An electron in a hard sphere with a field gradient

In atomic units and without spin, H = ½p² + 9(2z² − x² − y²) in the continuum ball r < 1, with ψ = 0 at its wall. Enclose E, the lowest level with L_z = 2 and even parity in z. Levels are counted within that sector.

Bounds are rounded outwards (lower ones and floors down, upper ones up). Gaps come from the printed numbers.

Split off U = 9(2z² − x² − y²), which is at least −9 in the ball. The rest separates, and local energies bound its first levels:
level | orbital | at least | with U = −9
1 | 3d | 16.60 | 7.60
2 | 5g | 33.47 | 24.47
3 | 4d | 41.35 | 32.35
4 | 7i | 55.25 | 46.25

Try f = r²(1 − r)Y(2, 2), where Y(ℓ, m) are normalized spherical harmonics with Condon–Shortley signs.
  (2z² − x² − y²)Y(2, 2) = r²[−(4/7)Y(2, 2) + (2√3/7)Y(4, 2)], and ⟨r²⟩ = 28/55.
With ⟨½p²⟩ = 18, E ≤ 18 − 144/55 ≤ 15.39, and the variance is 122.6. Temple's bound E ≥ ⟨H⟩ − variance/(ρ − ⟨H⟩) needs a floor ρ under level 2 but above ⟨H⟩, and 24.47 is one.

To raise it, replace U by sU − 9(1 − s), so that every level rises with s. A floor ρ for one level then stays valid at larger s. There, each negative root of (H − ρ)v = μ(H − ρ)²v in a basis gives a floor ρ + 1/μ for one of the levels below (Lehmann). With 56 polynomials, and each s chosen beforehand from their Ritz values:
s | floor used | new floors, from level 1 | seconds, given the matrices
1 | 46.25 for level 4 | 14.09, 33.99, 39.56 | 0.003
With ρ = 33.99 as the floor for level 2, the single function f gives about 15.382 − 122.6/18.61, so E ≥ 8.7. Three orthogonal functions, each normalized, do better:
function | row of H | row of H² | coefficient
r²(1 − r)Y(2, 2) | 15.382, 5.566, 2.414 | 359.194, 706.704, 145.652 | 50
r²(1 − r)(r − 7/10)Y(2, 2) | 5.566, 45.870, 1.497 | 706.704, 3713.339, 186.723 | −11
r⁴(1 − r)Y(4, 2) | 2.414, 1.497, 40.176 | 145.652, 186.723, 2510.559 | −1
That mixture has ⟨H⟩ ≈ 37714.38/2622 ≈ 14.384, ⟨H²⟩ ≈ 561977.884/2622 ≈ 214.332 and variance 7.43, so 14.00 ≤ E ≤ 14.39.

Lehmann's lower bound is Temple's for the best mixture. Here it and Ritz's upper bound use polynomials in r, x, y and z that vanish at the wall, and Δ ≈ 19.9 is the distance to level 2.
degree | functions | Lehmann from 24.47 | Lehmann from 33.99 | Ritz | gap/Δ | seconds, given the matrices
3 | 1 | 1 | 8.7 | 15.4 | 0.34 | 0.003
4 | 2 | 13.60 | 14.01 | 14.40 | 0.020 | 0.003
5 | 4 | 13.87 | 14.064 | 14.149 | 0.0043 | 0.003
6 | 6 | 14.077 | 14.0909 | 14.0957 | 2.4e-4 | 0.004
7 | 9 | 14.0842 | 14.0921 | 14.0934 | 6.5e-5 | 0.004
9 | 16 | 14.092337 | 14.092409 | 14.092430 | 1.1e-6 | 0.004

The best function has ⟨2z² − x² − y²⟩ ≈ −0.306 (f has −0.291), and its largest weights are 0.9887 on Y(2, 2), 0.0112 on Y(4, 2), 6.6e-5 on Y(6, 2) and 2.0e-7 on Y(8, 2) (uncertified).

Scaling the applied field:
factor | steps in s | level 2's floor before | after | lower | upper
0.1 | 0 | 32.57 | 32.57 | 16.3802 | 16.3803
0.3 | 1 | 30.77 | 33.73 | 15.9065 | 15.9066
0.7 | 1 | 27.17 | 33.94 | 14.8978 | 14.8979
1 | 1 | 24.47 | 33.99 | 14.0924 | 14.0925
1.3 | 1 | 21.77 | 33.94 | 13.2488 | 13.2489